A Delsarte–Yudin test of the axes through the 4-element subsets of 10 objects as a ground state of 1/r⁶ on ℝP⁸

N = 210 undirected axes in ℝ⁹ act as classical particles. Two at an angle θ have the distance r = sin θ. The energy E sums 1/r⁶ over all 21945 pairs, and E₀ is its minimum. The candidate is the axes through the vectors in ℝ¹⁰ with 4 entries 6 and 6 entries −4, normalized, in the hyperplane of zero sum.

Bounds are rounded outwards (lower ones down, upper ones up). Unlike other decimals, differences from a bound (also as percentages) use its printed value, and shares of the slack are rounded so that they add up.

Each has squared length 240. Moving j of the positive entries, in C(4, j) C(6, j) ways, lowers the dot product by 100j, so the inner product of the unit vectors is 1 − (5/12)j. For axes these inner products are squared.

With t = cos²θ, a pair has f(t) = 1/(1 − t)³. The zonal polynomials of ℝP⁸ are P₁ = (9t − 1)/8, P₂ = (143t² − 66t + 3)/80, P₃ = (221t³ − 195t² + 39t − 1)/64, P₄ = (969t⁴ − 1292t³ + 510t² − 60t + 1)/128, … Decimals are calculated from unrounded values, and then rounded.
t | partners n | f | P₁ | P₂ | P₃ | P₄
1/36 | 90 | 46656/42875 | −3/32 | 331/20736 | −2911/2985984 | −0.0023458
1/16 | 80 | 4096/3375 | −7/128 | −29/4096 | 2989/262144 | −0.0082692
49/144 | 24 | 3.4827 | 33/128 | −12029/331776 | −0.025008 | 0.013452
4/9 | 15 | 729/125 | 3/8 | 31/1296 | −2029/46656 | −1189/279936
So E/N = ½ Σ n f = 183.05. The candidate's structure factors S_k = 1 + Σ n P_k are S₁ = 0, S₂ = 18785/13824, S₃ = 0.57191, S₄ = 0.38648, so it's a 1-design. Any configuration's S_k are sums of squares, and for h = Σ c_k P_k,
2E/N = 210c₀ − h(1) + Σ n (f − h) + Σ_(k≥1) c_k S_k.
A bound needs h ≤ f and c₁, c₂, … ≥ 0.

Interpolating f at its own 1/36, 1/36, 1/16, 1/16, 49/144, 49/144, 4/9, 4/9 gives Newton coefficients 46656/42875, 3.3578, 7.3419, 13.212, 35.808, 84.554, 233.04, 594.03, and h = 1.9566 + 15.326 P₁ + 45.416 P₂ + 75.642 P₃ + 80.313 P₄ + 55.661 P₅ + 23.607 P₆ + 4.7545 P₇. It proves E₀/N ≥ 54.1, and misses the candidate by (c₂S₂ + c₃S₃ + c₄S₄ + c₅S₅ + c₆S₆ + c₇S₇)/2 ≈ 129.

In an ideal 3-design, the 209 partners would have Σt = 67/3, Σt² = 59/11, Σt³ = 207/143. Gauss quadrature puts them at the roots of 1573t² − 462t + 9, that is at 0.021, 0.2727, with weights 137.7, 71.3. Let h touch f nearby. The divided differences of f at 1/30, 1/30, 3/11, 3/11 are
order 0: 27000/24389, 27000/24389, 1331/512, 1331/512
order 1: 3.4357, 6.2347, 43923/4096
order 2: 11.692, 18.75
order 3: 29.483
Newton's products expand as
t − 1/30 = 7/90 + (8/9) P₁
(t − 1/30)² = 713/29700 + (616/1755) P₁ + (80/143) P₂
(t − 1/30)²(t − 3/11) = 10228/3185325 + (2186/26325) P₁ + (24368/80223) P₂ + (64/221) P₃
So h = 1.7496 + 9.6061 P₁ + 15.497 P₂ + 8.538 P₃. The slack f − h = (27225/724255744)(t − 1/30)²(t − 3/11)²(1097523 − 1828022t + 784323t²)/(1 − t)³ is nonnegative on [0, 1). Hence E₀/N ≥ (210c₀ − h(1))/2 ≈ (210 × 1.7496 − 35.39)/2, and
166.0 ≤ E₀/N ≤ 183.1.

These bounds differ by 17.1, which is 38% of the 45.5 saved over random positions. Of the slack, under 0.1% comes from t = 1/36, 0.4% from t = 1/16, 2.3% from t = 49/144, 21.2% from t = 4/9, 61.8% from S₂ and 14.3% from S₃. The candidate is not a ground state: numerical descent reaches a verified E/N ≤ 167.0, which is below the candidate's E/N by 16.1, or 94% of the gap. So 166.0 ≤ E₀/N ≤ 167.0.

Lower degrees give 146 (degree 1, contacts at 0.107) and 163 (degree 2, contacts at 0, 0.24).